Conditions for an energy difference from 2-RDM bounds: 7 electrons in 6 orbitals of the chloromethyl radical with its C–H4 bond stretched to 1.50 Å

The chloromethyl radical (CH₂Cl, SMILES [CH2]Cl), with its C–H4 bond stretched from 1.07 to 1.50 Å. Bond lengths in Å: C–Cl 1.68. We keep 7 electrons in 6 localized ROHF/cc-pVDZ orbitals of the doublet, and freeze the other 18. Filled in the mean field: 1 = s(Cl), 2 = σ(C–Cl), 3 = σ(C–H4). Half filled: 4 = p(C). Empty: 5 = σ*(C–H4), 6 = σ*(C–Cl).

H = Σ h_pq E_pq + ½ Σ (pq|rs)(E_pq E_rs − δ_qr E_ps), where E_pq = a_p†a_q + b_p†b_q, and a and b annihilate up and down electrons. Our bounds are for this finite model, defined by these rounded integrals, with h_pq = h_qp, (pq|rs) = (qp|rs) = (rs|pq) and all others zero. Repulsion integrals under 10 were replaced by their mean field. All energies are in millihartree.
h11 = −3021, h22 = −3427, h33 = −2637, h44 = −2555, h55 = −2185, h66 = −2525, h12 = −275, h13 = 24, h15 = 11, h16 = 199, h23 = −142, h25 = 12, h26 = −79, h35 = −378, h36 = −90, h56 = −80
(11|11) = 623, (11|22) = 407, (11|33) = 205, (11|44) = 270, (11|55) = 211, (11|66) = 400, (22|22) = 671, (22|33) = 346, (22|44) = 438, (22|55) = 355, (22|66) = 566, (33|33) = 578, (33|44) = 415, (33|55) = 552, (33|66) = 365, (44|44) = 524, (44|55) = 415, (44|66) = 452, (55|55) = 571, (55|66) = 376, (66|66) = 545
(12|12) = 22, (14|14) = 14, (16|16) = 45, (23|23) = 12, (24|24) = 23, (25|25) = 15, (26|26) = 130, (34|34) = 34, (35|35) = 158, (36|36) = 19, (45|45) = 23, (46|46) = 27, (56|56) = 22
(11|15) = 15, (11|16) = 38, (11|25) = −19, (11|26) = −103, (11|35) = 34, (11|36) = 23, (11|56) = 19, (22|12) = 41, (22|13) = −10, (22|16) = −71, (22|23) = 21, (22|25) = −17, (22|26) = 15, (22|35) = 95, (22|36) = 32, (22|56) = 11, (33|15) = −13, (33|16) = −35, (33|23) = 13, (33|25) = 31, (33|26) = 83, (33|35) = 15, (44|16) = −42, (44|23) = 19, (44|26) = 100, (44|35) = 117, (44|56) = −15, (55|15) = −12, (55|16) = −36, (55|25) = 28, (55|26) = 87, (66|12) = 17, (66|16) = −47, (66|23) = 18, (66|25) = −12, (66|26) = 47, (66|35) = 109, (66|36) = 19
(12|16) = −27, (12|26) = −18, (16|26) = −12, (16|35) = −14, (23|26) = 14, (23|35) = 19, (23|36) = 12, (23|56) = 11, (24|34) = 14, (24|46) = 22, (25|26) = 11, (25|56) = 12, (26|35) = 42, (26|56) = −13, (34|45) = 25, (34|46) = 11, (36|56) = 18

Let Δ be the energy of the lowest singlet with 8 electrons less that of the lowest doublet with 7, which is the energy of attaching an electron within these orbitals. The difference of two lower bounds only estimates Δ. A rigorous window takes each lower bound against the other state's upper bound, so its width is the sum of the two gaps. Which conditions narrow it? The variational 2-RDM (two-electron reduced density matrix) lower bound, or bootstrap, is a semidefinite program. Its unknowns are the one- and two-body moments (expectation values), and it minimizes ⟨H⟩ under conditions that the true state meets. The moments that it finds, the minimizer, need not be those of any state. They can be taken real, and averaged over spin rotations and the changes of orbitals' signs that leave H unchanged. For an open shell, averaging over rotations makes the program smaller but the bound weaker. We start with the sum rules ⟨N⟩ = 7, ⟨E_pq N⟩ = 7⟨E_pq⟩ and ⟨S²⟩ = ¾ for the doublet, or ⟨N⟩ = 8, ⟨E_pq N⟩ = 8⟨E_pq⟩ and ⟨S²⟩ = 0 for the singlet, and with ⟨O†O⟩ ≥ 0 for every O that removes two electrons (the P condition), adds two (Q) or moves one (G). At each step we try further conditions, going on to larger ones, up to a limit, if none gains much. We shortlist them by their results, and from that list keep for both states the cheapest that narrows the window at least two thirds as much as the best. Where a cost differs between the states we give the larger.

For orbital 1, say, α1 = a1†a1, β1 = b1†b1, α1′ = 1 − α1, n1 = E11, m1 = 2 − n1, q1 = n1 − 1, S1 is its spin, and z1, s1 and d1 project on zero, single and double occupation. Numbers are computed in floating point unless they are called proved. Proved bounds are rounded outwards. Unproved energies and gains can be off by 1 in their last digit, as we round them so that they add up. Working uses the printed numbers, an expectation value given without working uses the unrounded moments, and a 0 may be a small number rounded.

The upper bounds come from trial states. Their main configurations are given as the number of electrons in each orbital, with their weights rounded down.
With 7 electrons, the lowest doublet eigenvector is at −12960.613, with 222100 95.2%, 220120 2.4%, 221110 0.91%, 202102 0.62%, 211111 0.18%, 212101 0.15%.
With 8 electrons, the lowest singlet eigenvector is at −12848.744, with 222200 92.9%, 221210 2.9%, 220220 1.6%, 212201 1.2%, 202202 0.41%, 122201 0.30%.
They put Δ at 111.869.

Step 1. P, Q and G leave gaps of 6.905 and 0.813. So the difference of the two lower bounds has an error of +6.092, and the window on Δ has width 7.718.

We look at the doublet. We show a few of the moments, rounded, in units of 10⁻⁴. We mostly pick ones that differ a lot from the trial state's, or that a test below depends on.
moment | meaning | trial state | minimizer
m1n6 | holes in s(Cl) times electrons in σ*(C–Cl) | 42 | 58
m2n6 | holes in σ(C–Cl) times electrons in σ*(C–Cl) | 315 | 424
m3n5 | holes in σ(C–H4) times electrons in σ*(C–H4) | 1134 | 1332
S3·S4 | spin correlation of σ(C–H4) and p(C) | −42 | 10
S4·S5 | spin correlation of p(C) and σ*(C–H4) | −52 | 15
E53² | a pair from σ(C–H4) to σ*(C–H4) | −3118 | −3343
E43E54 | electrons from σ(C–H4) to p(C) and from p(C) to σ*(C–H4) | −1305 | −1627
Against the trial state, the minimizer changes the terms of H that move no electrons by +7.76. Among the others, it saves most on moving a pair from σ(C–H4) to σ*(C–H4) (−3.55), then two electrons from σ(C–Cl) and σ(C–H4) to σ*(C–H4) and σ*(C–Cl) (−2.83), then an electron from σ(C–Cl) to σ*(C–Cl) (−2.42).

To find the numbered tests, we scan thousands of simple inequalities at the minimizer, and pick a few that it breaks, favouring short ones with a large estimated gain.

(1) An odd number of electrons in s(Cl), σ(C–Cl), p(C) and σ*(C–Cl) leaves a net spin. With Y = m1 + m2 − q4 − n6 and T = S1 + S2 + S4 + S6, Y + 2Tz is odd, so its square is at least 1, and averaging over rotations gives 3Y² + 4T² ≥ 3.
⟨Y²⟩ = ⟨1 + m1 + m2 + n6 + 2 z1 + 2 z2 − s4 + 2 d6 + 2 m1m2 − 2 m1q4 − 2 m1n6 − 2 m2q4 − 2 m2n6 + 2 q4n6⟩ = 10000 + 32 + 226 + 255 + 2(7) + 2(93) − 9996 + 2(118) + 2(18) − 2(4) − 2(58) − 2(2) − 2(424) + 2(4) = 21
⟨T²⟩ = ⟨¾ s1 + ¾ s2 + ¾ s4 + ¾ s6 + 2 S1·S2 + 2 S1·S4 + 2 S1·S6 + 2 S2·S4 + 2 S2·S6 + 2 S4·S6⟩ = ¾(19) + ¾(40) + ¾(9996) + ¾(19) + 2(−10) + 2(−1) + 2(−4) + 2(−12) + 2(−11) + 2(−19) = 7441.5
⟨3Y² + 4T² − 3⟩ = 3(21) + 4(7441.5) − 30000 = −171, which is impossible. The trial state gives 57. Mixing in 171/228 ≈ 75% of the trial state would repair it, so alone it can close at most that much of the gap.

Erdahl's T2 condition is ⟨O†O + OO†⟩ ≥ 0 for any sum O of products of a creator followed by two annihilators. The three-body terms cancel.
(2) This tests the amplitude for moving an electron from σ(C–H4) to σ*(C–H4) with the T2 operators u = a4†a3a5, v = b4†a3b3 and w = b4†a5b5, writing (u,v) for ⟨u†v + vu†⟩.
(u,u) = ⟨α3α4′α5 + α3′α4α5′⟩ = ⟨¼ m3 + ¼ n5 + ¼ m3q4 − ¼ m3n5 − ¼ q4n5 − ⅓ S3·S4 + ⅓ S3·S5 − ⅓ S4·S5⟩ = ¼(677) + ¼(683) + ¼(7) − ¼(1332) − ¼(6) − ⅓(10) + ⅓(1) − ⅓(15) = −0.75, which is already impossible
(v,v) = ⟨α3β3β4′ + α3′β3′β4⟩ = ⟨½ − ½ m3 − ½ q4 + z3 + ½ m3q4⟩ = 5000 − ½(677) − ½(−3) + 331 + ½(7) = 4997.5
(w,w) = ⟨β4′α5β5 + β4α5′β5′⟩ = ⟨½ + ½ q4 − ½ n5 + d5 − ½ q4n5⟩ = 5000 + ½(−3) − ½(683) + 330 − ½(6) = 4984
(u,v) = ⟨a5†b4†b3a4⟩ = ⟨⅙ E53 + ⅙ E53q4 + ⅓ E43E54⟩ = ⅙(−68) + ⅙(−1) + ⅓(−1627) ≈ −554
(u,w) = ⟨−a4†b5†b4a3⟩ = ⟨−⅙ E53 − ⅙ E53q4 − ⅓ E43E54⟩ = −⅙(−68) − ⅙(−1) − ⅓(−1627) ≈ 554
(v,w) = ⟨a5†b5†b3a3⟩ = ⟨½ E53²⟩ = ½(−3343) = −1671.5
For O = 14u + v − w, (O,O) = 196(−0.75) + 4997.5 + 4984 + 28(−554) − 28(554) − 2(−1671.5) = −17846.5, which is impossible. The trial state gives 778.

We look at the singlet. The unit is now 10⁻⁵.
moment | meaning | trial state | minimizer
z4 | p(C) empty | 302 | 352
m3n6 | holes in σ(C–H4) times electrons in σ*(C–Cl) | 382 | 1067
n5n6 | electrons in σ*(C–H4) times electrons in σ*(C–Cl) | 383 | 1258
S4·S5 | spin correlation of p(C) and σ*(C–H4) | 0 | −19
E52E63 | electrons from σ(C–Cl) to σ*(C–H4) and from σ(C–H4) to σ*(C–Cl) | 3223 | 5018
Against the trial state, the minimizer changes the terms of H that move no electrons by +1.27. Among the others, it saves most on moving two electrons from σ(C–Cl) and σ(C–H4) to σ*(C–H4) and σ*(C–Cl) (−0.57), then a pair from σ(C–H4) to σ*(C–Cl) (−0.55), then a pair from σ(C–Cl) to σ*(C–H4) (−0.21).

(3) The spin of p(C) can't pair fully with σ(C–H4) and σ*(C–H4) at once. They have spin j ≤ 1, and its product with a spin ½ is at least −(j + 1)/2. So S4·(S3 + S5) ≥ −s4.
⟨s4 + S3·S4 + S4·S5⟩ = 13 + (−3) + (−19) = −9, which is impossible. The trial state gives 0.

T1 is like T2, but for products of three annihilators. Braces limit O to some orbitals. Three sets in braces give the orbitals for each of O's three factors. Doublet or quartet limits O to that spin. We can ask that a few orbitals have a positive reduced density matrix, with only the electron numbers and spins that the other orbitals can complete. Its higher moments are new unknowns, shared with any other condition on those orbitals.
A condition's cost is its number of Lagrange multipliers: one for an equation or inequality, and r(r + 1)/2 for each spin block with r rows, which makes 2034 for P, Q and G. Its gain is the rise in the bound when we add it and solve again.
To search for good orbitals for a type of condition, we estimate the gains of many choices for one state, solve with up to three of the most promising, and list the best for that state. Other candidates may just take the orbitals of a numbered test. In all we solve with 14 conditions, and list 9.
condition | cost | doublet's gain | singlet's gain | error | width
(1) alone | 1 | 0.047 | 0.000 | +6.045 | 7.671
(3) for every choice of orbitals | 60 | 0.022 | 0.012 | +6.082 | 7.684
doublet T1 on {4}{3,5}{2,3,5,6} | 78 | 2.850 | 0.000 | +3.242 | 4.868
density matrix of {3,4,5} | 104 | 2.787 | 0.140 | +3.445 | 4.791
T1 on {2,3,4,5} | 220 | 2.859 | 0.179 | +3.412 | 4.680
T2 on {3,5,6}†{4}{2,3,5,6} | 378 | 4.048 | 0.000 | +2.044 | 3.670
T1 on {3,5,6}{3,5,6}{2,3,4,5} | 379 | 4.207 | 0.094 | +1.979 | 3.417
T2 on {3,4,5} | 423 | 2.761 | 0.075 | +3.406 | 4.882
quartet T2 on {3,4,5}†{2,4,5,6}{3,4,5,6} | 465 | 1.802 | 0.179 | +4.469 | 5.737
We keep the density matrix of {3,4,5}, and the gaps become 4.118 and 0.673.

Step 2. The doublet has the larger gap. The unit is now 10⁻⁴.
moment | meaning | trial state | minimizer
d6 | σ*(C–Cl) doubly occupied | 79 | 111
m3n6 | holes in σ(C–H4) times electrons in σ*(C–Cl) | 44 | 163
n5n6 | electrons in σ*(C–H4) times electrons in σ*(C–Cl) | 36 | 154
S4·S6 | spin correlation of p(C) and σ*(C–Cl) | −8 | −34
E62² | a pair from σ(C–Cl) to σ*(C–Cl) | −1604 | −1769

The negative eigenvalues of the whole T1 matrix, over spin orbitals, add up to −778 in those units, with most weight on products of the orbitals 246 (25%), 345 (21%), 236 (8%) and 356 (6%). Those of T2 add up to −3322, led by 6†46 (10%), 3†26 (7%), 3†34 (7%) and 4†26 (6%).

(4) W = S4·S6 − S3·S6 vanishes unless σ*(C–Cl) has an unpaired electron. If only orbital 4 has one too, W ≥ −¾, and if only 3 has, W ≥ −¼. If both have, W is 0 in the quartet and ±½√3 in the doublets. So, rounding down, W ≥ −⅞ s6.
⟨⅞ s6 + S4·S6 − S3·S6⟩ = ⅞(21) + (−34) − 17 ≈ −33, which is impossible. The trial state gives 29.8. So alone it can close at most 33/62.8 ≈ 53% of the gap.

(5) The spin of p(C) can couple to σ*(C–Cl) only while that holds one electron, and S4·S6 is −¾ in a singlet and ¼ in a triplet. So S4·S6 ≥ −¾ s6.
⟨¾ s6 + S4·S6⟩ = ¾(21) + (−34) = −18.25, which is impossible. The trial state gives 26.3. So alone it can close at most 18.25/44.55 ≈ 41% of the gap.

We solve with 12 conditions, and list 7.
condition | cost | doublet's gain | singlet's gain | error | width
(4) alone | 1 | 0.076 | 0.000 | +3.369 | 4.715
(5) alone | 1 | 0.046 | 0.000 | +3.399 | 4.745
density matrix of {4,6} | 15 | 0.047 | 0.000 | +3.398 | 4.744
T1 on {4}{2,3,6}{2,3,6} | 51 | 1.302 | 0.000 | +2.143 | 3.489
density matrix of {2,3,6} | 104 | 0.599 | 0.078 | +2.924 | 4.114
T2 on {2,3,6}†{4}{2,3,6} | 216 | 1.988 | 0.000 | +1.457 | 2.803
quartet T2 on {2,4,6}†{2,4,5,6}{3,4,5,6} | 465 | 0.754 | 0.096 | +2.787 | 3.941
We keep T2 on {2,3,6}†{4}{2,3,6}, and the gaps become 2.130 and 0.673.

Step 3. The doublet has the larger gap.
moment | meaning | trial state | minimizer
q4 | excess electrons in p(C) | 0 | −15
m3n6 | holes in σ(C–H4) times electrons in σ*(C–Cl) | 44 | 179
n5n6 | electrons in σ*(C–H4) times electrons in σ*(C–Cl) | 36 | 158
E63 | an electron from σ(C–H4) to σ*(C–Cl) | −66 | −61
E65q4 | an electron from σ*(C–H4) to σ*(C–Cl), times excess electrons in p(C) | 0 | 23

(6) This tests the amplitude for moving an electron from σ*(C–H4) to σ*(C–Cl) with the T2 operators u = b6†a4b4, v = b5†a4b4 and w = b3†a4b4.
(u,u) = ⟨α4β4β6′ + α4′β4′β6⟩ = ⟨½ + ½ q4 − ½ s4 − ½ q4n6⟩ = 5000 + ½(−15) − ½(9983) − ½(6) = −2, which is already impossible
(v,v) = ⟨α4β4β5′ + α4′β4′β5⟩ = ⟨½ + ½ q4 − ½ s4 − ½ q4n5⟩ = 5000 + ½(−15) − ½(9983) − ½(−11) = 6.5
(w,w) = ⟨β3′α4β4 + β3α4′β4′⟩ = ⟨½ − ½ q4 − ½ s4 + ½ m3q4⟩ = 5000 − ½(−15) − ½(9983) + ½(−3) = 14.5
(u,v) = ⟨b6†b5 − b6†b5α4 − b6†b5β4⟩ = ⟨−½ E65q4⟩ = −½(23) = −11.5
(u,w) = ⟨b6†b3 − b6†b3α4 − b6†b3β4⟩ = ⟨−½ E63q4⟩ = −½(9) = −4.5
(v,w) = ⟨b5†b3 − b5†b3α4 − b5†b3β4⟩ = ⟨−½ E53q4⟩ = −½(−1) = 0.5
For O = 3u + 2v + w, (O,O) = 9(−2) + 4(6.5) + 14.5 + 12(−11.5) + 6(−4.5) + 4(0.5) = −140.5, which is impossible. The trial state gives 0.

We solve with 14 conditions, and list 7.
condition | cost | doublet's gain | singlet's gain | error | width
(6) alone | 1 | 0.011 | 0.000 | +1.446 | 2.792
T2 on {3,5,6}†{4}{4} | 6 | 0.011 | 0.000 | +1.446 | 2.792
quartet T2 on {4}†{1,3,6}{2,3,5,6} | 45 | 0.041 | 0.000 | +1.416 | 2.762
T2 on {2,6}†{3,5}{3,6} | 126 | 0.063 | 0.000 | +1.394 | 2.740
T1 on {3,6}{3,5,6}{2,4,5,6} | 328 | 0.565 | 0.014 | +0.906 | 2.224
T2 on {2,3,5,6}†{3}{2,5,6} | 378 | 0.012 | 0.152 | +1.597 | 2.639
doublet T1 on {3,5}{2,4,5,6}{3,4,5,6} | 465 | 0.752 | 0.117 | +0.822 | 1.934
We keep doublet T1 on {3,5}{2,4,5,6}{3,4,5,6}, and the gaps become 1.378 and 0.556.

Step 4. The doublet has the larger gap.
moment | meaning | trial state | minimizer
m2n5 | holes in σ(C–Cl) times electrons in σ*(C–H4) | 43 | 85
m3n6 | holes in σ(C–H4) times electrons in σ*(C–Cl) | 44 | 104
n5n6 | electrons in σ*(C–H4) times electrons in σ*(C–Cl) | 36 | 106
E21 | an electron from s(Cl) to σ(C–Cl) | 55 | 66
E62² | a pair from σ(C–Cl) to σ*(C–Cl) | −1604 | −1643

We solve with 21 conditions, and list 8.
condition | cost | doublet's gain | singlet's gain | error | width
T1 on {2,3,4} | 37 | 0.005 | 0.000 | +0.817 | 1.929
doublet T1 on {4}{4,6}{1,2,3,4,5} | 91 | 0.024 | 0.000 | +0.798 | 1.910
T1 on {5,6}{3,5,6}{1,2,3,6} | 328 | 0.152 | 0.011 | +0.681 | 1.771
quartet T2 on {2,3,4}†{2,4,5,6}{3,4,5,6} | 465 | 0.000 | 0.112 | +0.934 | 1.822
T2 on {2,6}†{2,3,5}{3,5,6} | 484 | 0.044 | 0.012 | +0.790 | 1.878
quartet T2 on {1,2,3,6}†{1,3,4,6}{2,3,4,6} | 820 | 0.113 | 0.029 | +0.738 | 1.792
T1 on {1,2,3,5,6} | 875 | 0.476 | 0.046 | +0.392 | 1.412
T1 on {5,6}{3,4,5,6}{1,2,3,4,6} | 1008 | 0.173 | 0.017 | +0.666 | 1.744
We keep T1 on {1,2,3,5,6}, and the gaps become 0.902 and 0.510.

Step 5. The doublet has the larger gap.
moment | meaning | trial state | minimizer
s4 | p(C) singly occupied | 10000 | 9989
m3n6 | holes in σ(C–H4) times electrons in σ*(C–Cl) | 44 | 69
n5n6 | electrons in σ*(C–H4) times electrons in σ*(C–Cl) | 36 | 72
E61² | a pair from s(Cl) to σ*(C–Cl) | −448 | −531
E62² | a pair from σ(C–Cl) to σ*(C–Cl) | −1604 | −1641

T2′ extends T2 by letting each of its two squares add its own single annihilators, on any of the same orbitals, to O.
We solve with 22 conditions, and list 8.
condition | cost | doublet's gain | singlet's gain | error | width
density matrix of {1,2,4} | 104 | 0.040 | 0.000 | +0.352 | 1.372
T1 on {3,4,5,6} | 220 | 0.004 | 0.006 | +0.394 | 1.402
T2 on {3,5}†{3,4}{4,5,6} | 308 | 0.014 | 0.000 | +0.378 | 1.398
density matrix of {2,3,5,6} | 846 | 0.401 | 0.337 | +0.328 | 0.674
doublet T1 on {3,4}{2,3,5,6}{1,2,4,5,6} | 1128 | 0.081 | 0.050 | +0.361 | 1.281
all of T1 | 2695 | 0.107 | 0.184 | +0.469 | 1.121
T2′ on {2,3,5,6} | 2928 | 0.102 | 0.190 | +0.480 | 1.120
T2′ on {2,3,5,6}†{1,2,3,5,6}{1,2,3,5,6} | 6925 | 0.239 | 0.415 | +0.568 | 0.758
We keep the density matrix of {2,3,5,6}, and the gaps become 0.501 and 0.173.

For comparison, P, Q and G would leave 0.835 and 0.328 with all of T1 at a cost of 2695, or 0.082 and 0.006 with all of T2′ at a cost of 30201.

For the member of the multiplet with Sz = S, which S₊ annihilates, instead of the average over rotations, P, Q and G alone would cost 5772 and leave an energy gap of 1.305 for the doublet.

For the conditions that we kept, the Lagrange multipliers write H as a constant plus terms with nonnegative expectation values (a sum-of-squares certificate, too long to print). Rounding them and the trial states, checking in exact arithmetic and rounding the result outwards proves −12961.114 ≤ E(doublet) ≤ −12960.612 and −12848.917 ≤ E(singlet) ≤ −12848.743.
So 111.695 ≤ Δ ≤ 112.371.